Quenched free energy of a disordered Widom–Rowlinson chain

Two species share an infinite chain, one particle to a site, and unlike ones may not be neighbours. A step adds a site, with weight u or v for a particle of the first or second species, or w if it is empty. Steps are independently of type A with (v, w) = (5, 1) or B with (v, w) = (1, 5), with probabilities 2/3 and 1/3, and u = 1 throughout. Bound γ = lim ⟨ln Z⟩/N = −βf per step.

Bounds are rounded outwards (lower ones down, upper ones up), as are the least and greatest ratios below. Gaps come from the printed numbers.

The state is the last site: empty, first or second species. From the old state (row) to the new (column), the transfer matrices are A = [1 1 5; 1 1 0; 1 0 5] and B = [5 1 1; 5 1 0; 5 0 1].

By Jensen, averaging Z itself bounds γ from above: (2/3)A + (1/3)B = [7 3 11; 7 3 0; 7 0 11]/3 has the characteristic polynomial 9λ³ − 63λ² + 33λ + 77 and top eigenvalue 6.1832, so γ ≤ 1.8219. Multiplying each type's matrix by some c > 0 only adds ⟨ln c⟩ to γ, but can improve this annealed bound (Morita). Annealing shifts the types' frequencies to 0.645 and 0.355, and c = (11, 10) counters that. It gives [72 32 120; 72 32 0; 72 0 120]/3, with eigenvalue 65.8208, and subtracting (2/3) ln 11 + (1/3) ln 10 leaves γ ≤ 1.8209. Such weights on runs of 2, 3 and 4 steps give 1.820810, 1.8207133 and 1.8207114. From below, ln Z is convex in the entries' logarithms, so each entry may be replaced by its geometric mean: [1.710 1 2.924; 1.710 1 0; 1.710 0 2.924] has eigenvalue 4.8100, and γ ≥ 1.5706.

End the product of matrices with the column e = (4, 1, 4), which doesn't change γ. A step M after the k steps W multiplies Z by a weighted mean of the ratios of WMe's components to We's, whatever came earlier. So the mean logarithms of the least and greatest ratio bound γ.
k = 0: Ae = (25, 5, 24): 5 to 25/4; Be = (25, 21, 24): 6 to 21. So (2/3) ln 5 + (1/3) ln 6 ≤ γ ≤ (2/3) ln(25/4) + (1/3) ln 21, or 1.670 ≤ γ ≤ 2.237.
k = 1: AAe = (150, 30, 145): 6 to 145/24; ABe = (166, 46, 145): 145/24 to 46/5; BAe = (154, 130, 149): 154/25 to 149/24; BBe = (170, 146, 149): 149/24 to 146/21. So (4/9) ln 6 + (2/9) ln(145/24) + (2/9) ln(154/25) + (1/9) ln(149/24) ≤ γ ≤ (4/9) ln(145/24) + (2/9) ln(46/5) + (2/9) ln(149/24) + (1/9) ln(146/21), or 1.802 ≤ γ ≤ 1.914.
k = 2: AAAe = (905, 180, 875): 6 to 175/29; AABe = (937, 212, 891): 891/145 to 106/15; ABAe = (1029, 284, 899): 142/23 to 31/5; ABBe = (1061, 316, 915): 183/29 to 158/23; BAAe = (925, 780, 895): 6 to 895/149; BABe = (1021, 876, 975): 975/149 to 438/65; BBAe = (1049, 900, 919): 450/73 to 6.171; BBBe = (1145, 996, 999): 999/149 to 498/73. The unrounded ratios give 1.815 ≤ γ ≤ 1.849.
k = 3: AAAAe = (5460, 1085, 5280): 217/36 to 6.035; AAABe = (5604, 1149, 5392): 6.162 to 383/60; AABAe = (5808, 1313, 5524): 6.193 to 6.200; AABBe = (5952, 1377, 5636): 6.325 to 6.496; ABAAe = (6180, 1705, 5400): 6.003 to 6.007; ABABe = (6772, 1897, 5896): 6.558 to 6.680; ABBAe = (6544, 1949, 5644): 6.167 to 6.169; ABBBe = (7136, 2141, 6140): 6.710 to 6.776; BAAAe = (5580, 4705, 5400): 941/156 to 6.034; BAABe = (5788, 4897, 5576): 6.230 to 6.279; BABAe = (6328, 5429, 6044): 6.197 to 6.199; BABBe = (6536, 5621, 6220): 6.379 to 77/12; BBAAe = (6300, 5405, 5520): 6.005 to 6.007; BBABe = (6956, 5981, 6080): 6.615 to 6.646; BBBAe = (7064, 6145, 6164): 6.169 to 6.171; BBBBe = (7720, 6721, 6724): 6.730 to 6.748. The unrounded ratios give 1.8196 ≤ γ ≤ 1.8268.

Gaps are relative to the plain annealed bound's excess over the last row's midpoint, 0.0012.
k | sequences | γ ≥ | γ ≤ | gap | time
3 | 16 | 1.8196 | 1.8268 | 600% | <0.01 s
4 | 32 | 1.8204 | 1.8222 | 150% | <0.01 s
5 | 64 | 1.82065 | 1.82104 | 33% | <0.01 s
6 | 128 | 1.820698 | 1.820787 | 7.4% | <0.01 s
7 | 256 | 1.820708 | 1.820729 | 1.8% | <0.01 s
8 | 512 | 1.8207105 | 1.8207152 | 0.39% | <0.01 s
10 | 2,048 | 1.82071117 | 1.82071143 | 0.022% | 0.01 s

The periodic chain ABA = [43 37 205; 13 12 55; 37 31 180] grows at 1.8159 per step, below γ. Long pure stretches, with eigenvalues 6.0340 and 3 + √14, give 1.8344, above γ.